The equation of state of the spinless t–V model on a chain with triangles, four-rings, pentagons and four sites per cell

Spinless fermions move on an infinite one-dimensional lattice with sites A, B, C and D in each cell. Each cell's bonds, with the far end's cell offset in brackets, are of five types:
  α: A–B
  β: A–C, A–D
  γ: C–D
  δ: A–C(1), D–A(1)
  ζ: B–B(1)
Coordination numbers are 5 for A, and 3 for B, C and D.

  H = Σ_bonds [−t T_ij + V n_i n_j],

with T_ij = c†_i c_j + h.c. and n_i = c†_i c_i. Here t = 1 and V = 3. Let e(n) be the ground-state energy per site at n fermions per site. What do bounds on it prove about the chemical potential, the charge gap at n = 1/4 and phase separation?

Bounds are rounded outwards (lower ones down, upper ones up), the lines' intercepts down and trial values Φ up. Percentages come from the printed numbers.

Lower bounds come from Anderson's argument. In a symmetry-averaged state equivalent terms have equal means, so one cell of H − μ Σ n_i has the same mean as any cluster operator h with the same total coefficient for each type of term. That mean is at least the lowest level of h over all particle numbers. The equivalent sites are C ~ D. The coefficients are optimized on the sites A0 B0 C0 D0 A1 B1, and then on A0 B0 C0 D0 A1 B1 C1 D1 A2 B2 C2 D2 C3, in 3 s a point. Sites are named by position, so B1 is site B of cell 1. Upper bounds are from matrix-product states of bond dimension up to 56. The gap between the two is given relative to the energy that the upper bound gains over uncorrelated sites, filled at random.

At n = 1/4, with sites numbered from 1 as listed, the coefficients on six sites, at μ = −1.36, round to
  h = −0.56 T_12 − 0.44 T_56 − 1.68 T_13 − 0.32 T_14 − T_34 − 2 T_45 − T_26 + 1.53 n_1 n_2 + 1.47 n_5 n_6 + 3.47 n_1 n_3 + 2.53 n_1 n_4 + 3 n_3 n_4 + 6 n_4 n_5 + 3 n_2 n_6 + 0.69 n_1 + 0.67 n_5 + 0.68 n_2 + 0.68 n_6 + 1.1 n_3 + 1.62 n_4.
With 0, 1, 2, … fermions the lowest levels are about 0.00, −1.581, −1.579, −0.56, 5.03, 12.45, 26.44. The proved minimum gives e ≥ [−1.5810 − 1.36]/4 ≥ −0.736.

The table's other lower bounds, including all those on 13 sites, come from separate certificates that are not shown. Unless stated otherwise, what follows uses the better lower bound in each row. Each certificate holds at every density, as a line of slope μ below e(n).
n | lower bound, 6 sites | lower bound, 13 sites | upper bound | uncorrelated sites | gap | the better bound's line
1/8 | −0.456 | −0.404 | −0.387 | 0.082 | 3.6% | −0.132 − 2.18n
1/4 | −0.736 | −0.567 | −0.512 | 0.328 | 6.5% | −0.486 − 0.324n
3/8 | −0.793 | −0.525 | −0.478 | 0.738 | 3.9% | −1.422 + 2.392n
1/2 | −0.436 | −0.081 | −0.014 | 1.313 | 5.0% | −2.242 + 4.322n
7/12 | −0.055 | 0.296 | 0.359 | 1.786 | 4.4% | −2.413 + 4.643n
5/8 | 0.257 | 0.491 | 0.539 | 2.051 | 3.2% | −2.438 + 4.685n
3/4 | 1.346 | 1.359 | 1.361 | 2.953 | 0.13% | −7.019 + 11.17n
5/6 | 2.595 | 2.604 | 2.614 | 3.646 | 0.97% | −10.012 + 15.139n
7/8 | 3.237 | 3.251 | 3.257 | 4.020 | 0.79% | −10.457 + 15.666n
Exactly, e(0) = 0 and e(1) = 5.25.

Since e is convex, its slopes on either side of n lie between those of any chords to a lower and a higher density. The best chords give:
  n = 1/8: μ ≥ (−0.404 − 0)/0.125 ≥ −3.24 and μ ≤ (−0.512 + 0.404)/0.125 ≤ −0.86
  n = 1/4: μ ≥ (−0.567 + 0.387)/0.125 ≥ −1.44 and μ ≤ (−0.478 + 0.567)/0.125 ≤ 0.72
  n = 3/8: μ ≥ (−0.525 + 0.512)/0.125 ≥ −0.11 and μ ≤ (−0.014 + 0.525)/0.125 ≤ 4.09
  n = 1/2: μ ≥ (−0.081 + 0.478)/0.125 ≥ 3.17 and μ ≤ (0.539 + 0.081)/0.125 ≤ 4.96
  n = 7/12: μ ≥ (0.296 + 0.014)/(1/12) ≥ 3.72 and μ ≤ (0.539 − 0.296)/(1/24) ≤ 5.84
  n = 5/8: μ ≥ (0.491 + 0.014)/0.125 ≥ 4.04 and μ ≤ (1.361 − 0.491)/0.125 ≤ 6.96
  n = 3/4: μ ≥ (1.359 − 0.539)/0.125 ≥ 6.56 and μ ≤ (2.614 − 1.359)/(1/12) ≤ 15.06
  n = 5/6: μ ≥ (2.604 − 1.361)/(1/12) ≥ 14.91 and μ ≤ (3.257 − 2.604)/(1/24) ≤ 15.68
  n = 7/8: μ ≥ (3.251 − 2.614)/(1/24) ≥ 15.28 and μ ≤ (5.25 − 3.251)/0.125 ≤ 16.00
The charge gap at n = 1/4, the jump of the slope, is at most 0.72 + 1.44 = 2.16. Chords cannot show that it is positive.

If two densities coexist, e is linear between them. That rules out these pairs, and any that enclose them:
  0 and 1/4: mixed with weights 1/2 and 1/2, they have energy at least −0.284, but e(1/8) ≤ −0.387;
  1/8 and 3/8: mixed with weights 1/2 and 1/2, they have energy at least −0.465, but e(1/4) ≤ −0.512;
  1/4 and 1/2: mixed with weights 1/2 and 1/2, they have energy at least −0.324, but e(3/8) ≤ −0.478;
  7/12 and 3/4: mixed with weights 3/4 and 1/4, they have energy at least 0.561, but e(5/8) ≤ 0.539;
  5/8 and 5/6: mixed with weights 2/5 and 3/5, they have energy at least 1.758, but e(3/4) ≤ 1.361;
  3/4 and 7/8: mixed with weights 1/3 and 2/3, they have energy at least 2.620, but e(5/6) ≤ 2.614;
  5/6 and 1: mixed with weights 3/4 and 1/4, they have energy at least 3.265, but e(7/8) ≤ 3.257.

At a given μ the density minimizes e − μn. A line a + sn and a trial value Φ of e − μn then require a + (s − μ)n ≤ Φ.
  At μ = 1.5 the state with n = 3/8 reaches −1.040, so n ≥ (−1.040 + 0.486)/(−0.324 − 1.5) ≥ 0.30 and n ≤ (−1.040 + 2.242)/(4.322 − 1.5) ≤ 0.43.
  At μ = 5 the state with n = 5/8 reaches −2.586, so n ≥ (−2.586 + 2.242)/(4.322 − 5) ≥ 0.50 and n ≤ (−2.586 + 7.019)/(11.17 − 5) ≤ 0.72.
  At μ = 8.5 the state with n = 3/4 reaches −5.014, so n ≥ (−5.014 + 2.438)/(4.685 − 8.5) ≥ 0.67 and n ≤ (−5.014 + 7.019)/(11.17 − 8.5) ≤ 0.76.
  At μ = 12 the state with n = 3/4 reaches −7.639, so n ≥ (−7.639 + 7.019)/(11.17 − 12) ≥ 0.74 and n ≤ (−7.639 + 10.012)/(15.139 − 12) ≤ 0.76.